Carrying a lower bound's operators from one geometry to the next: 3 electrons in 4 orbitals of HS···H···BeH with H1 2.62 Å from S and 1.29 Å from Be

The reacting complex HS···H···BeH, with H1 2.62 Å from S and 1.29 Å from Be, in a straight line. It lies in the xy plane. We keep 3 electrons in 4 atom-centred combinations of ROHF/cc-pVDZ orbitals of the doublet, and freeze the other 20. They are 1 = s(H1), 2 = sp(Be→H1), 3 = p(S), 4 = pz(Be).

Let a_p and b_p remove an up and a down electron from orbital p, and E_pq = a_p†a_q + b_p†b_q. Then H = Σ h_pq E_pq + ½ Σ (pq|rs) (E_pq E_rs − δ_qr E_ps) is defined by these rounded integrals, with h_pq = h_qp and (pq|rs) = (qp|rs) = (rs|pq). Any others are set to zero. That can drop small repulsion integrals. With that and the rounding, this H is only a model of the active space. Energies are in millihartree.
h11 = −1048, h22 = −700, h33 = −834, h44 = −644, h12 = −365, h13 = −44, h23 = 3
(11|11) = 886, (11|22) = 420, (11|33) = 221, (11|44) = 298, (22|22) = 443, (22|33) = 158, (22|44) = 358, (33|33) = 482, (33|44) = 134, (44|44) = 365
(12|12) = 12, (13|13) = 2, (14|14) = 3, (24|24) = 55
(11|12) = −12, (11|13) = −4, (22|12) = 16, (22|13) = −2, (22|23) = −5, (33|12) = 2, (33|13) = −2, (44|12) = 4, (44|23) = −4
(14|24) = 2

E₀ is the lowest energy of this finite-basis H for 3 electrons with total spin 1/2. ⟨H⟩ is linear in the moments γ_pq = ⟨E_pq⟩ and Γ(pq|rs) = ⟨E_pq E_rs⟩ − δ_qr γ_ps, the spin-free one- and two-electron reduced density matrices (RDMs). As H is real, we can take the state to be real, with γ_pq = γ_qp and Γ(pq|rs) = Γ(rs|pq) = Γ(qp|sr). Minimizing ⟨H⟩ over all values of the moments that meet a chosen set of necessary conditions is a semidefinite program, and gives a lower bound (the variational 2-RDM method, or bootstrap).

Our operators are the excitations E_pq, the triplet excitations M_pq = √6 b_p†a_q, the singlet pairs S_pq = b_q a_p + b_p a_q, the triplet pairs T_pq = √6 a_q a_p, the hole pairs S† and T†, and c_p = √2 a_p and c†. The square roots only clear fractions. Averaging a state over all directions of its spin leaves γ and Γ unchanged, so we always do so, for trial states too. Then γ and Γ determine the averages of our operators' products. Normal ordering gives
⟨E_pq†E_rs⟩ = δ_pr γ_qs + Γ(qp|rs)
⟨M_pq†M_rs⟩ = 3δ_pr γ_qs − Γ(qp|rs) − 2Γ(qs|rp)
⟨S_pq†S_rs⟩ = Γ(pr|qs) + Γ(ps|qr)
⟨T_pq†T_rs⟩ = Γ(pr|qs) − Γ(ps|qr)
For holes, add 2δ_pq w_rs + 2δ_rs w_pq − δ_ps w_rq − δ_rq w_ps to each Γ(pq|rs), where w = δ − γ.

The N-representability conditions that we impose are:
- Sum rules, two for the number of electrons and one for the total spin: Σ γ_pp = 3, Σ_r Γ(pq|rr) = 2γ_pq and Σ Γ(pq|qp) = 0.
- Box bounds: 0 ≤ γ_pp ≤ 2, 0 ≤ Γ(pp|qq) ≤ 4, and any other γ is within ±1 and Γ within ±2.
- ⟨A†A⟩ ≥ 0 for each single operator A above.
- The square O†O has ⟨O†O⟩ ≥ 0 for every real combination O of the operators in a chosen basis, so that their moment matrix ⟨A†B⟩ is positive semidefinite. It has a block for each type of operator, and the constant 1 counts as type E. Complete blocks give the P (S, T), Q (S†, T†) and G (E, M) conditions.

This H is small enough to diagonalize, so we do that first. To make a trial state, we take the main kets of the exact lowest state, and optimize and round their amplitudes. This trial state, which we don't normalize, gives an upper bound. In its kets, pq creates the singlet pair a_p†b_q† + a_q†b_p†, pp creates a_p†b_p†, and a lone p creates a_p†.
ψ = 100|12 3⟩ + 95|11 3⟩ + 75|22 3⟩ − 15|33 1⟩ − 13|33 2⟩ − 5|11 2⟩ − 5|44 3⟩ + 4|22 1⟩
Its energy is U ≈ −2392.463, and its correlation energy, counted from the determinant of its most occupied natural orbitals, is 11.0. The orbitals hold 1.09, 0.90, 1.01 and 0.00 electrons. By the gap we mean U minus the lower bound, and by a gain or loss a rise or fall of the lower bound. We also solve with complete blocks beforehand, and use that bound and E₀ to judge our progress and decide when to stop.

We start with an empty basis. The bound is then −3018.

At each step we look for single operators or small groups that would rule out the current minimizer, and shortlist them, mainly by cheap estimates that use ψ. We try each candidate by solving again, and keep the one that raises the bound most per operator. Those that we show or work through are picked afterwards: the winner, and a sample that favours large gains and violations. Choices are made before rounding, and ties or very near ties are broken arbitrarily. Gains, losses and computed bounds follow from the rounded gaps, so a very small gain or loss shows as zero. Moments, matrix entries, weights and other diagnostics are each rounded from unrounded values, so they can disagree in the last digits, or show as zero when small. Numbers are computed in floating point unless they are called proved. Proved bounds are rounded outwards, and the windows between them come from the printed numbers, as do percentages. By the minimizer we mean the optimal moments, taken near their analytic centre if they aren't unique.

In tables, O combines the new operators, and perhaps some already in the basis, so that its square has a negative average at the minimizer.

Steps 1 and 2, showing only what we keep:
step | gap | add | O | ⟨O†O⟩ | in ψ | gain
1 | 626 | S22, S44 | S22 + S44 | −8.0 | 0.56 | 110
2 | 516 | S12 | S12 + S22 | −8.0 | 3.5 | 56

The dual solution is a certificate: it writes ⟨H⟩ as the bound plus nonnegative terms, such as weighted squares. A term's slack is its value in ψ, so the slacks add up to the gap and show where the bound, or ψ, falls short. In a tight certificate, an operator's square can therefore have a large weight only if the operator nearly annihilates ψ. A certificate's split into squares isn't unique, so squares that we quote in different places can come from different splits.

Step 3. The gap is 460. We try 22 candidates, and show 11.
Terms with most slack, taking at most one from each block: 96(1 − γ13) has 86; the square of S12 + 0.87 S22 + 0.43 S44 with weight 15 has 44.
(a) The minimizer has Γ(12|44) = −2 (0.00 in ψ; coefficient 8 in ⟨H⟩, counting every term with this moment), Γ(14|42) = −2 (0.00 in ψ; coefficient 4 in ⟨H⟩), γ11 = 1, γ12 = 1, γ22 = 0.5, Γ(11|44) = 1, Γ(14|41) = −0.5, Γ(22|44) = 0 and Γ(24|42) = 0. For O = M41 − M42,
⟨O†O⟩ = [3γ11 − 2Γ(11|44) − Γ(14|41)] + [3γ22 − 2Γ(22|44) − Γ(24|42)] − 2[3γ12 − 2Γ(12|44) − Γ(14|42)] = 1.50 + 1.50 − 18.00 = −15.00, against 0.1 in ψ.
Adding M41 and M42 would constrain γ12, Γ(14|42) and Γ(12|44), whose box-bound terms have slack 18 + 8 + 4 = 30. They gain 15.
(b) The minimizer has Γ(11|12) = 2 (0.54 in ψ; coefficient −24 in ⟨H⟩), Γ(11|11) = 0, Γ(11|22) = 0 and Γ(12|21) = 0. For O = S11† − 0.9 S12†,
⟨O†O⟩ = [4 − 4γ11 + 2Γ(11|11)] + 0.81[2 − γ11 − γ22 + Γ(11|22) + Γ(12|21)] − 1.8[2Γ(11|12) − 2γ12] = 0.00 + 0.41 − 3.60 = −3.19, against 3.2 in ψ.
Adding S11† and S12† would constrain Γ(11|12) and γ12, whose box-bound terms have slack 44 + 18 = 62. They gain 31.
(c) For O = S11 − S12,
⟨O†O⟩ = 2Γ(11|11) + [Γ(11|22) + Γ(12|21)] − 4Γ(11|12) = 0.00 + 0.00 − 8.00 = −8.00, against less than 0.01 in ψ.
Adding S11 would constrain Γ(11|12), Γ(12|12) and Γ(14|14), whose box-bound terms have slack 44 + 29 + 6 = 79. It gains 94.
Gains from other candidates: E11 and E12 → 73; E11, E12 and E21 → 93; E12 and E21 → 15; M11 and M21 → 32; M12 and M21 → 15; M13 and M31 → 4; M41, M42 and M43 → 26; S23 → 14.
We keep S11, which takes a singlet pair from s(H1). The operator S11 − 1.1 S12 takes an electron from the antibonding combination of s(H1) and sp(Be→H1), φ1 − 1.1φ2 (where φ_p is orbital p), which holds only 0.015 electrons. So its square averages to only 0.027 in ψ, against 1.0 for S11 alone. The new certificate has S11 in the square of S11 − 0.3 S12 + 0.11 S22 + 0.03 S44, with weight 26, and its cross terms with S11 supply all of the coefficient 12 of Γ(12|12) in ⟨H⟩.

Step 4. The gap is 366. We try 22 candidates, and show 10.
(a) The minimizer has Γ(13|13) = −2 (0.00 in ψ; coefficient 2 in ⟨H⟩), Γ(11|11) = 0 and Γ(33|33) = 0. For O = S11 + S33,
⟨O†O⟩ = 2Γ(11|11) + 2Γ(33|33) + 4Γ(13|13) = 0.00 + 0.00 − 8.00 = −8.00, against 1.1 in ψ.
Adding S33 would constrain Γ(13|13), whose box-bound term has slack 4. It gains 4. The new minimizer satisfies this square mainly by moving Γ(13|13) from −2 to 0.
(b) The minimizer has Γ(11|12) = 0 (0.54 in ψ; coefficient −24 in ⟨H⟩), γ22 = 0.5 (0.90 in ψ), γ11 = 1, γ12 = 1, Γ(11|22) = 0 and Γ(12|21) = 0. For O = M12 − 0.8 M11,
⟨O†O⟩ = [3γ22 − 2Γ(11|22) − Γ(12|21)] + 0.64[3γ11 − 3Γ(11|11)] − 1.6[3γ12 − 3Γ(11|12)] = 1.50 + 1.92 − 4.80 = −1.38, against 0.01 in ψ.
Adding M11 and M12 would constrain γ12, whose box-bound term has slack 18. They gain 154.
(c) The minimizer has Γ(23|44) = 2 (0.00 in ψ; coefficient −8 in ⟨H⟩), Γ(11|23) = −2 (0.00 in ψ; coefficient 0 in ⟨H⟩), Γ(11|44) = 1 (0.00 in ψ), γ44 = 0.5, Γ(23|32) = −0.5 and Γ(44|44) = 0. For O = E32 − 0.8 E44 + 0.7 E11,
⟨O†O⟩ = [γ22 + Γ(23|32)] + 0.64[γ44 + Γ(44|44)] + 0.49[γ11 + Γ(11|11)] − 1.6Γ(23|44) + 1.4Γ(11|23) − 1.12Γ(11|44) = 0.00 + 0.32 + 0.49 − 3.20 − 2.80 − 1.12 = −6.31, against 1.2 in ψ.
Adding E11, E32 and E44 would constrain Γ(23|44) and Γ(11|23), whose box-bound terms have slack 10 + 6 = 16. They gain 16.
Gains from other candidates: E22 and E32 → 14; M13, M23 and M31 → 4; M13 and M31 → 4; M22 and M32 → 14; S23 → 14; S11† and S12† → 132; c1 and c2 → 81.
We keep M11 and M12. The operator M11 − 1.1 M12 takes an electron from the antibonding combination of s(H1) and sp(Be→H1), φ1 − 1.1φ2, which holds only 0.015 electrons. So its square averages to only 0.055 in ψ, against 1.7 for M11 alone. The new certificate has M11 in the square of M12 − 0.77 M11, with weight 155, and its cross terms with M11 supply −714 of the coefficient −730 of γ12 in ⟨H⟩.

Steps 5 to 17, showing only what we keep:
step | gap | add | O | ⟨O†O⟩ | in ψ | gain
5 | 212.3 | M21 | M12 − 0.7 M11 − 0.7 M21 | −2.2 | 0.89 | 27.5
6 | 184.8 | M22 | M22 − 0.6 M21 | −2.1 | 0.32 | 23.3
7 | 161.5 | M23, M32, M33 | M33 − 0.9 M32 − 0.8 M23 | −17 | 5.6 | 45.2
8 | 116.3 | M13 | M13 − 0.8 M12 + 0.7 M11 | −9.2 | 1.5 | 37.5
9 | 78.8 | M31 | M13 − M31 | −10 | 3.0 | 44.5
10 | 34.3 | M44 | M44 − 0.9 M12 | −6.0 | 0.79 | 10.2
11 | 24.06 | T24, T34 | T24 − T34 | −1.2 | <0.01 | 15.86
12 | 8.20 | S33 | S33 + 0.8 S22 − 0.6 S12 | −0.076 | 0.036 | 2.41
13 | 5.79 | S23 | S33 − 0.3 S23 | −0.046 | 0.0008 | 2.26
14 | 3.53 | S24, S34 | S24 − S34 | −0.028 | 0.0007 | 0.79
15 | 2.740 | S13†, S23†, S33† | S33† + 0.6 S13† + 0.4 S23† | −0.088 | 0.0047 | 0.432
16 | 2.308 | S13 | S33 − 0.3 S13 | −0.033 | 0.0011 | 1.006
17 | 1.302 | S11†, S12†, S22†, S44† | S12† + 0.8 S11† + 0.4 S22† + 0.1 S44† | −0.063 | 0.022 | 1.096

With 28 operators added, the gap is 0.206. We stop here, and accept this gap against the 0.130 that complete blocks would leave. We try removing each operator in turn, and drop S24, S34, T24 and T34, which add little. The gap is then 0.209.

The sum-of-squares certificate for the conditions that we chose, rounded to rational numbers and verified in exact arithmetic, proves E₀ ≥ −2392.672. These are some of its main squares:
weight | operator | slack
157 | S11 − 0.68 S12 − 0.35 S22 − 0.05 S13 + … | 0.007
134 | S12† + 0.68 S11† + 0.51 S22† + 0.04 S23† + … | 0.059
107 | S22 − 0.75 S12 + 0.1 S44 + 0.09 S23 + … | 0.004
77 | M22 + 0.73 M11 + 0.26 M12 + 0.12 M32 + … | 0.032
The operator S12 − 0.9 S11 takes an electron from the antibonding combination of sp(Be→H1) and s(H1), φ2 − 0.9φ1, which holds only 0.015 electrons. So its square averages to only 0.025 in ψ, against 1.1 for S12 alone.
The operator S12† + 0.9 S22† puts an electron into the bonding combination of s(H1) and sp(Be→H1), φ1 + 0.9φ2, which already holds 1.97 electrons. So its square averages to only 0.040 in ψ, against 1.2 for S12† alone.
The operator S22 − 0.9 S12 takes an electron from the antibonding combination of sp(Be→H1) and s(H1), φ2 − 0.9φ1, which holds only 0.015 electrons. So its square averages to only 0.026 in ψ, against 0.64 for S22 alone.

With the trial state, we have proved −2392.672 ≤ E₀ ≤ −2392.463, a window of 0.209, or 1.9% of ψ's correlation energy. Our earlier diagonalization gave E₀ ≈ −2392.519, so the lower bound is off by 0.153 and the upper by 0.056.

The next geometry: 3 electrons in 4 orbitals of HS···H···BeH with H1 1.72 Å from S and 1.40 Å from Be. The orbitals are now 1 = s(H1), 2 = sp(Be), 3 = p(S), 4 = pz(Be). We number each geometry's orbitals to match the last as well as we can, by their names, integrals and mean-field density, and carry each operator over by those numbers. H now has these integrals:
h11 = −1198, h22 = −787, h33 = −993, h44 = −668, h12 = −326, h13 = −210, h23 = 15
(11|11) = 902, (11|22) = 415, (11|33) = 342, (11|44) = 288, (22|22) = 454, (22|33) = 209, (22|44) = 359, (33|33) = 495, (33|44) = 169, (44|44) = 365
(12|12) = 12, (13|13) = 9, (14|14) = 2, (24|24) = 53
(11|12) = −15, (11|13) = 14, (22|12) = 17, (22|13) = 2, (22|23) = −3, (33|12) = −3, (33|13) = 7, (33|23) = 4, (44|12) = 4, (44|13) = 3, (44|23) = −2
(12|13) = −2

As before, we first diagonalize H, solve with complete blocks, and make a trial state:
ψ = 100|11 3⟩ + 88|12 3⟩ + 71|22 3⟩ − 64|33 2⟩ − 63|33 1⟩ − 32|11 2⟩ − 31|13 2⟩ + 23|22 1⟩ − 4|44 3⟩
Its energy is U ≈ −2639.427, and its correlation energy, counted from the determinant of its most occupied natural orbitals, is 12.9. The orbitals hold 1.04, 0.82, 1.14 and 0.00 electrons.

With the same 24 operators, the bound is −2642.65 and the gap is 3.22. This is what removing some of them would lose, for the last H and for this one:
operator | loss before | loss now
M31 | 0.015 | 0.17
S12 | 3.31 | 7.67
S13 | 2.338 | 6.84
S22 | 9.38 | 24.55
S23 | 0.165 | 1.16
S33 | 2.457 | 3.21

If a square averages to −v at the minimizer, forcing it up to zero should raise the bound by about kv²/2, where k is its stiffness. A new operator often gains more than that, since it allows other squares too. One extra solve gives the stiffness of every square: 1/k = gᵀ(∇²Φ)⁻¹g, where g is the gradient of that average with respect to the independent moments, and Φ = −μ Σ log det is the interior-point solver's barrier, summed over the blocks and scalar inequalities, at the central path's point with μ = gap/200. These estimates can be a poor guide, so we leave them out at steps where box bounds account for much of the gap.

Step 1. The gap is 3.22. We try 20 candidates, and show 10.
Terms with most slack: the square of M11 + 0.77 M22 + 0.48 M23 − 0.43 M12 + … with weight 29 has 1.1; the square of S13 − 0.82 S33 − 0.75 S23 + 0.41 S11 + … with weight 45 has 0.9.
(a) The minimizer has Γ(23|44) = 0.009 (0.000 in ψ; coefficient −4 in ⟨H⟩). For A = S24 and B = S34,
⟨A†A⟩ = Γ(22|44) + Γ(24|42) = 0
⟨A†B⟩ = Γ(23|44) + Γ(24|43) = 0.0045, ⟨B†B⟩ = Γ(33|44) + Γ(34|43) = 0
So O = A − B has ⟨O†O⟩ = −0.0090, against 0.00034 in ψ.
Adding S24 and S34 would give the enlarged matrix the lowest eigenvalue −0.0045, whose eigenvector's square has stiffness 5100, which suggests a gain of 0.05. They gain 0.08, though neither helps alone.
(b) The minimizer has Γ(12|21) = 0.398 (0.388 in ψ; coefficient 12 in ⟨H⟩), Γ(12|31) = 0.377 (0.366 in ψ; coefficient −4 in ⟨H⟩), Γ(13|31) = −0.25 (−0.30 in ψ; coefficient 9 in ⟨H⟩), Γ(11|22) = 0.547, Γ(11|23) = −0.093 and Γ(11|33) = 1.06. For O = T12 + 0.4 T13,
⟨O†O⟩ = [Γ(11|22) − Γ(12|21)] + 0.16[Γ(11|33) − Γ(13|31)] + 0.8[Γ(11|23) − Γ(12|31)] = 0.1490 + 0.2096 − 0.3760 = −0.0174, against 0.016 in ψ.
Adding T12 and T13 would give eigenvalue −0.016 and stiffness 3100, so we expect 0.40. They gain 0.64.
(c) The minimizer has Γ(13|31) = −0.25 (−0.30 in ψ; coefficient 9 in ⟨H⟩) and Γ(12|31) = 0.377 (0.366 in ψ; coefficient −4 in ⟨H⟩). For A = T12† and B = T13†,
⟨A†A⟩ = 6 − 3γ11 − 3γ22 + Γ(11|22) − Γ(12|21) = 0.578
⟨A†B⟩ = −3γ23 + Γ(11|23) − Γ(12|31) = −0.6893, ⟨B†B⟩ = 6 − 3γ11 − 3γ33 + Γ(11|33) − Γ(13|31) = 0.806
So O = A + 0.85B has ⟨O†O⟩ = −0.011, against 0.021 in ψ.
Adding T12† and T13† would give eigenvalue −0.0068 and stiffness 3900, so we expect 0.09. They gain 0.06.
Gains from other candidates: E14 and E41 → 0.04; E14 and E42 → 0.07; S14, S24 and S34 → 0.20; T12, T13 and T23 → 0.79; T13 and T23 → 0.00; T24 and T34 → 0.47; T12†, T13† and T23† → 0.13.
We keep T12 and T13. To see why T12 and T13 go together, note that T12|11 2⟩ = T13|11 3⟩. These kets have amplitudes −32 and 100 in ψ, so they cancel in T12 + 0.32 T13. Its square averages to 0.0091 in ψ, against 0.16 for T12 alone. The new certificate has T13 in the square of T12 + 0.35 T13, with weight 83.

Step 2. The gap is 2.576. We try 17 candidates, and show 7.
Slack in each block or other part of the certificate, leaving out any that rounds to zero: box bounds 0.01, single operators 0.01, M 0.66, S 0.51, S† 0.61, T 0.78.
add | lowest eigenvector of the enlarged matrix | eigenvalue −v | eigenvector's square in ψ | k | kv²/2 | gain
E14, E24 | 0.8 E14 − 0.6 E24 | −0.0060 | 0.00067 | 3900 | 0.070 | 0.138
E14, E41 | E14 + 0.03 E41 | −0.00068 | 0.00053 | 40000 | 0.009 | 0.007
M14, M24 | 0.7 M14 − 0.7 M24 | −0.017 | 0.0020 | 660 | 0.10 | 0.132
S14, S24 | 0.7 S24 + 0.7 S14 | −0.0075 | 0 | 5000 | 0.14 | 0.171
S14, S34 | 0.8 S34 + 0.6 S14 | −0.0011 | 0.00020 | 2400 | 0.001 | 0.010
T14, T24 | 0.7 T24 + 0.7 T14 | −0.020 | 0 | 960 | 0.19 | 0.199
T23 | 0.7 T13 − 0.6 T23 + 0.3 T12 | −0.011 | 0.019 | 2500 | 0.15 | 0.146
We keep T23, which takes a triplet pair from sp(Be) and p(S). Note that T13|11 3⟩ = T23|12 3⟩. These kets have amplitudes 100 and 88 in ψ, so they cancel in T13 − 1.1 T23. Its square averages to 0.070 in ψ, against 1.4 for T13 alone. The new certificate has T23 in the square of T12 + 0.74 T13 − 0.38 T23, with weight 22.

Step 3. The gap is 2.430. We try 16 candidates, and show 8.
add | eigenvector | −v | in ψ | k | kv²/2 | gain
E14, E34 | 0.9 E14 − 0.5 E34 | −0.0020 | 0.00059 | 2500 | 0.005 | 0.014
E14, E42 | E14 + 0.04 E42 | −0.0017 | 0.00077 | 68000 | 0.10 | 0.067
M14, M24 | 0.8 M14 − 0.7 M24 | −0.0081 | 0.0020 | 670 | 0.022 | 0.053
M14, M24, M34 | 0.7 M14 − 0.6 M24 − 0.4 M34 | −0.011 | 0.0019 | 470 | 0.028 | 0.071
S14, S24 | 0.7 S24 + 0.7 S14 | −0.0052 | 0 | 2300 | 0.031 | 0.086
S14, S34 | 0.8 S34 + 0.6 S14 | −0.0011 | 0.00021 | 1800 | 0.001 | 0.003
T14, T24 | 0.8 T24 + 0.6 T14 | −0.013 | 0 | 1100 | 0.093 | 0.123
T24, T34 | 0.7 T24 − 0.7 T34 | −0.0093 | 0.00050 | 5700 | 0.25 | 0.358
We keep T24 and T34. Since T34 takes an electron from the nearly empty pz(Be), it nearly annihilates ψ, and its square averages to only 0.0010 there. The new certificate has T34 in the square of T24 − 0.96 T34, with weight 36.

With 5 operators added, the gap is 2.072. We stop here, and accept this gap against the 1.387 that complete blocks would leave. We try removing each operator in turn, but drop none.

The sum-of-squares certificate for the conditions that we chose, rounded to rational numbers and verified in exact arithmetic, proves E₀ ≥ −2641.500. These are some of its main squares:
weight | operator | slack
109 | S11 − 0.61 S22 − 0.56 S23 − 0.37 S12 + … | 0.06
51 | S22 − 0.66 S12 + 0.2 S33 − 0.05 S13 | 0.04
42 | M12 − 0.92 M21 + 0.83 M22 − 0.7 M11 + … | 0.39
35 | S12† + 0.76 S11† + 0.5 S22† + 0.17 S13† + … | 0.19

With the trial state, we have proved −2641.500 ≤ E₀ ≤ −2639.427, a window of 2.073, or 16% of ψ's correlation energy. Our earlier diagonalization gave E₀ ≈ −2639.521, so the lower bound is off by 1.979 and the upper by 0.094.

The next geometry: 3 electrons in 4 orbitals of HS···H···BeH with H1 1.56 Å from S and 1.51 Å from Be. H now has these integrals:
h11 = −1248, h22 = −824, h33 = −1049, h44 = −663, h12 = −284, h13 = −279, h23 = 17
(11|11) = 903, (11|22) = 401, (11|33) = 384, (11|44) = 278, (22|22) = 454, (22|33) = 219, (22|44) = 358, (33|33) = 514, (33|44) = 175, (44|44) = 365
(12|12) = 11, (13|13) = 13, (14|14) = 2, (24|24) = 53
(11|12) = −15, (11|13) = 18, (11|23) = 2, (22|12) = 15, (22|13) = 3, (33|12) = −5, (33|13) = 14, (33|23) = 7, (44|12) = 2, (44|13) = 3
(12|13) = −3

As before, we first diagonalize H, solve with complete blocks, and make a trial state:
ψ = 50|11 3⟩ − 48|33 2⟩ − 40|33 1⟩ + 38|12 3⟩ + 34|22 3⟩ − 32|13 2⟩ − 28|11 2⟩ + 16|22 1⟩ − 2|44 3⟩
Its energy is U ≈ −2745.738, and its correlation energy, counted from the determinant of its most occupied natural orbitals, is 14.9. The orbitals hold 0.99, 0.83, 1.18 and 0.00 electrons.

With the same 29 operators, the bound is −2748.342 and the gap is 2.604. This is what removing some of them would lose, for the last H and for this one:
operator | loss before | loss now
M12 | 1.21 | 1.83
M22 | 0.562 | 0.52
M23 | 0.595 | 0.84
M32 | 0.654 | 0.90
M33 | 0.202 | 0.60
S13 | 1.03 | 1.32
S22 | 14.70 | 22.83
S44 | 60.0 | 56.6
S23† | 0.237 | 0.245
T12 | 0.621 | 0.80

We add nothing here, and accept this gap against the 1.763 that complete blocks would leave. We try removing each operator in turn, but drop none.

The sum-of-squares certificate for the conditions that we chose, rounded to rational numbers and verified in exact arithmetic, proves E₀ ≥ −2748.343. These are some of its main squares:
weight | operator | slack
109 | S11 − 0.57 S23 − 0.41 S22 − 0.4 S12 + … | 0.04
60 | S33† + 0.65 S13† − 0.31 S12† + 0.2 S23† + … | 0.32
37 | S11† + 0.85 S12† + 0.43 S13† + 0.37 S22† + … | 0.14
30 | M11 − 0.97 M13 + 0.96 M31 − 0.86 M12 + … | 0.38

With the trial state, we have proved −2748.343 ≤ E₀ ≤ −2745.738, a window of 2.605, or 17% of ψ's correlation energy. Our earlier diagonalization gave E₀ ≈ −2745.889, so the lower bound is off by 2.454 and the upper by 0.151.

The next geometry: 3 electrons in 4 orbitals of HS···H···BeH with H1 1.44 Å from S and 1.68 Å from Be. The orbitals are now 1 = s(H1), 2 = sp(Be), 3 = sp(S→H1), 4 = p(Be). H now has these integrals:
h11 = −1289, h22 = −843, h33 = −1105, h44 = −649, h12 = −226, h13 = −344, h23 = 20
(11|11) = 891, (11|22) = 375, (11|33) = 420, (11|44) = 262, (22|22) = 447, (22|33) = 220, (22|44) = 355, (33|33) = 551, (33|44) = 175, (44|44) = 365
(12|12) = 10, (13|13) = 15, (24|24) = 52
(11|12) = −14, (11|13) = 22, (22|12) = 11, (22|13) = 3, (22|23) = 2, (33|12) = −8, (33|13) = 21, (33|23) = 5, (44|13) = 3
(12|13) = −3

As before, we first diagonalize H, solve with complete blocks, and make a trial state:
ψ = 50|33 2⟩ + 42|13 2⟩ + 34|11 2⟩ − 34|11 3⟩ + 31|33 1⟩ − 22|22 3⟩ − 20|12 3⟩ − 14|22 1⟩ + |44 3⟩
Its energy is U ≈ −2861.207, and its correlation energy, counted from the determinant of its most occupied natural orbitals, is 14.5. The orbitals hold 0.95, 0.88, 1.17 and 0.00 electrons.

With the same 29 operators, the bound is −2863.485 and the gap is 2.278. This is what removing some of them would lose, for the last H and for this one:
operator | loss before | loss now
M23 | 0.84 | 0.72
S23 | 0.81 | 0.511
S22† | 0.77 | 0.81
S33† | 5.49 | 2.58
T12 | 0.80 | 0.343
T24 | 0.58 | 0.306
T34 | 0.58 | 0.306

Step 1. The gap is 2.278. We try 13 candidates, and show 6.
Slack by part: single operators 0.01, M 0.75, S 0.52, S† 0.32, T 0.68.
(a) The minimizer has Γ(23|44) = 0.007 (0.000 in ψ; coefficient 0 in ⟨H⟩), Γ(24|43) = 0.006 (0.000 in ψ; coefficient 0 in ⟨H⟩), Γ(22|44) = 0.000, Γ(24|42) = 0.000, Γ(33|44) = 0.002 and Γ(34|43) = −0.002. For O = S24 − S34,
⟨O†O⟩ = [Γ(22|44) + Γ(24|42)] + [Γ(33|44) + Γ(34|43)] − 2[Γ(23|44) + Γ(24|43)] = 0.000 + 0.000 − 0.026 = −0.026, against 0.0001 in ψ.
Adding S24 and S34 would give eigenvalue −0.013 and stiffness 5900, so we expect 0.50. They gain 0.555, though neither helps alone.
(b) The minimizer has Γ(14|41) = −0.027 (0.000 in ψ; coefficient 0 in ⟨H⟩), Γ(14|42) = −0.017 (0.000 in ψ; coefficient 0 in ⟨H⟩) and γ44 = 0.027. For O = E14 + 0.5 E24,
⟨O†O⟩ = [γ44 + Γ(14|41)] + 0.25[γ44 + Γ(24|42)] + Γ(14|42) = 0.0000 + 0.0068 − 0.0170 = −0.0102, against 0.0002 in ψ.
Adding E14 and E24 would give eigenvalue −0.0082 and stiffness 1700, so we expect 0.057. They gain 0.051.
Gains from other candidates: M14, M34 and M42 → 0.000; S14, S24 and S34 → 0.567; T14 → 0.088; T12† and T13† → 0.038.
We keep S24 and S34. Since S34 takes an electron from the nearly empty p(Be), it nearly annihilates ψ, and its square averages to only 0.0001 there. The new certificate has S34 in the square of S24 − 0.81 S34, with weight 49.

With 2 operators added, the gap is 1.723. We stop here, and accept this gap against the 1.313 that complete blocks would leave. We try removing each operator in turn, and drop M44, S23† and S44†, which add little. The gap is then 1.756.

The sum-of-squares certificate for the conditions that we chose, rounded to rational numbers and verified in exact arithmetic, proves E₀ ≥ −2862.964. These are some of its main squares:
weight | operator | slack
110 | S11 − 0.69 S23 − 0.53 S33 − 0.28 S22 + … | 0.01
59 | S33† + 0.73 S13† − 0.25 S12† − 0.09 S22† + … | 0.19
52 | M13 − 0.8 M31 − 0.75 M11 + 0.72 M33 + … | 0.35
19 | S33 − 0.99 S13 + 0.88 S12 − 0.68 S23 | 0.41

With the trial state, we have proved −2862.964 ≤ E₀ ≤ −2861.206, a window of 1.758, or 12% of ψ's correlation energy. Our earlier diagonalization gave E₀ ≈ −2861.325, so the lower bound is off by 1.639 and the upper by 0.119.

Here is a summary, with the gap that each H has if we give it the final basis, or complete blocks:
H1–S minus H1–Be in Å | gap at first | added | dropped | kept | gap then | with the final basis | with complete blocks
1.33 | 626 | 28 | 4 | 24 | 0.209 | 8.77 | 0.130
0.32 | 3.22 | 5 | 0 | 29 | 2.072 | 2.205 | 1.387
0.05 | 2.604 | 0 | 0 | 29 | 2.604 | 2.527 | 1.763
−0.24 | 2.278 | 2 | 3 | 28 | 1.756 | 1.756 | 1.313